Bounds on the spin states of a linear bridge between formally t₂g⁴ and t₂g⁵ ions

The cluster has eight orbitals and 13 electrons, with model parameters in eV:
- ions A and B: orbitals xz, yz and xy at ε = −9; U = 4, J = 0.6
- ligand L: orbitals x and y at ε = 0; no interaction
Each atom has Σ εᵢnᵢ + U Σ nᵢ↑nᵢ↓, plus Kanamori's (U − 5J/2)nᵢnⱼ − 2J Sᵢ·Sⱼ + J(c†ᵢ↑c†ᵢ↓cⱼ↓cⱼ↑ + h.c.) for each pair of its orbitals. The hopping −t Σσ (c†ᵢσ cⱼσ + h.c.) has t = 0.6 for A(xz)–L(x), A(yz)–L(y), B(xz)–L(x) and B(yz)–L(y).

E(S) is this finite model's lowest energy with total spin S, measured from −36.8 eV, the rounded minimum without hopping. Which spin is lowest, and how much of the Hilbert space does a proof need?

Bounds are rounded outwards (lower ones down, upper ones up, after a tiny safety margin that can shift even round values). Unless stated otherwise, differences and percentages come from the printed numbers, and those marked ≤ are rounded up.

Write n(s) for an atom with n electrons and spin s. The atomic multiplets used below are
- A and B: 3(1/2) at −18.6 and −17.4; 4(1) at −19.8; 4(0) at −18.6 and −16.8; 5(1/2) at −17; 6(0) at −12
- L: 0 for any filling

Sort the states of spin S into classes by the multiplet on each atom, merging classes that differ by a symmetry of the bond pattern. If a state's parts have lengths xₖ, then ⟨H⟩ ≥ Σ fₖxₖ² − 2Σ τₖₗxₖxₗ, where fₖ is class k's atomic energy and τₖₗ, for l < k, is the norm of the hopping between two classes. So this comparison matrix's lowest eigenvalue bounds E(S) from below. H also conserves the parity of the electron count in each of {A(xz), L(x), B(xz)}, {A(yz), L(y), B(yz)}, A(xy) and B(xy), so each parity sector can have its own matrix, and E(S) is at least the least of their bounds. Numerically a lowest state lies in (even, odd, even, even) for S = 1/2 and 3/2. There the matrix has 12 classes for S = 1/2 and four classes for S = 3/2.

class | A L B | f | τ to earlier rows, S = 1/2 | τ to earlier rows, S = 3/2 | x² at the bound, S = 3/2 | true weight
1 | 5(1/2) 4(0) 4(1) | 0 | – | – | 0.884 | 0.884
2 | 5(1/2) 4(0) 4(0) | 1.2 | – | no such state | – | –
3 | 5(1/2) 3(1/2) 5(1/2) | 2.8 | 0.949 to 1, 1.04 to 2 | 1.04 to 1 | 0.102 | 0.102
4 | 5(1/2) 4(0) 4(0) | 3 | 0.775 to 3 | no such state | – | –
5 | 6(0) 3(1/2) 4(1) | 5 | 0.600 to 1 | 0.600 to 1 | 0.012 | 0.012
6 | 6(0) 3(1/2) 4(0) | 6.2 | 0.600 to 2 | no such state | – | –
7 | 6(0) 4(0) 3(1/2) | 6.2 | 0.520 to 5, 0.671 to 6 | no such state | – | –
8 | 6(0) 4(0) 3(1/2) | 7.4 | 0.520 to 5, 0.458 to 6 | no such state | – | –
9 | 6(0) 2(0) 5(1/2) | 7.8 | 1.04 to 3, 0.900 to 5, 0.600 to 6 | no such state | – | –
10 | 6(0) 2(1) 5(1/2) | 7.8 | 0.949 to 3, 0.300 to 5, 0.794 to 6 | 1.04 to 3, 0.600 to 5 | 0.002 | 0.002
11 | 6(0) 3(1/2) 4(0) | 8 | 0.600 to 4, 0.490 to 8, 0.424 to 9, 0.424 to 10 | no such state | – | –
12 | 6(0) 1(1/2) 6(0) | 12.8 | 1.04 to 9, 1.04 to 10 | no such state | – | –

With their entries unrounded, the matrices' lowest eigenvalues are at least −0.4963 and −0.4222. Next, keep all states below a cut in f. Alone they give an upper bound. Keeping their coupling to the rest, whose own block is replaced by floors from its comparison matrix, gives a lower bound. For S = 3/2 the cuts keep 18, 36, 50 and 56 of 56 states. The last row is a verified diagonalization, and the others took 0.3 s in all.

method | E(1/2) | E(3/2)
classes by charge alone | ≥ −0.541 | ≥ −0.427
classes by multiplet | ≥ −0.500 | ≥ −0.427
classes by multiplet and parity | ≥ −0.497 | ≥ −0.423
cut at 1 eV | [−0.497, 0.001] | [−0.423, 0.001]
cut at 3 eV | [−0.447, −0.308] | [−0.423, −0.343]
cut at 6 eV | [−0.409, −0.370] | [−0.423, −0.403]
cut at 10 eV | [−0.399, −0.397] | [−0.423, −0.422]
all states | [−0.3982, −0.3981] | [−0.4222, −0.4221]

For S = 3/2 the multiplet bound in the sector shown is tight to 10⁻⁶ eV before rounding. The ground state is a quartet, and the doublet is 23.9 to 24.1 meV higher. Given its upper bound, the rows down to the cut at 6 eV already exclude the other spin shown. Comparing the bounds by multiplet and parity with each other would wrongly favour S = 1/2.

With every hopping scaled, the bound by multiplet and parity and a numerical eigenvector give these brackets.

factor | E(1/2) | E(3/2) | width/|E(3/2)|
0.25 | [−0.02506, −0.02460] | [−0.02845, −0.02844] | ≤0.04%
0.5 | [−0.1058, −0.0986] | [−0.11189, −0.11188] | ≤0.01%
1.5 | [−1.230, −0.900] | [−0.87912, −0.87911] | ≤0.01%
2 | [−2.200, −1.584] | [−1.43677, −1.43676] | ≤0.01%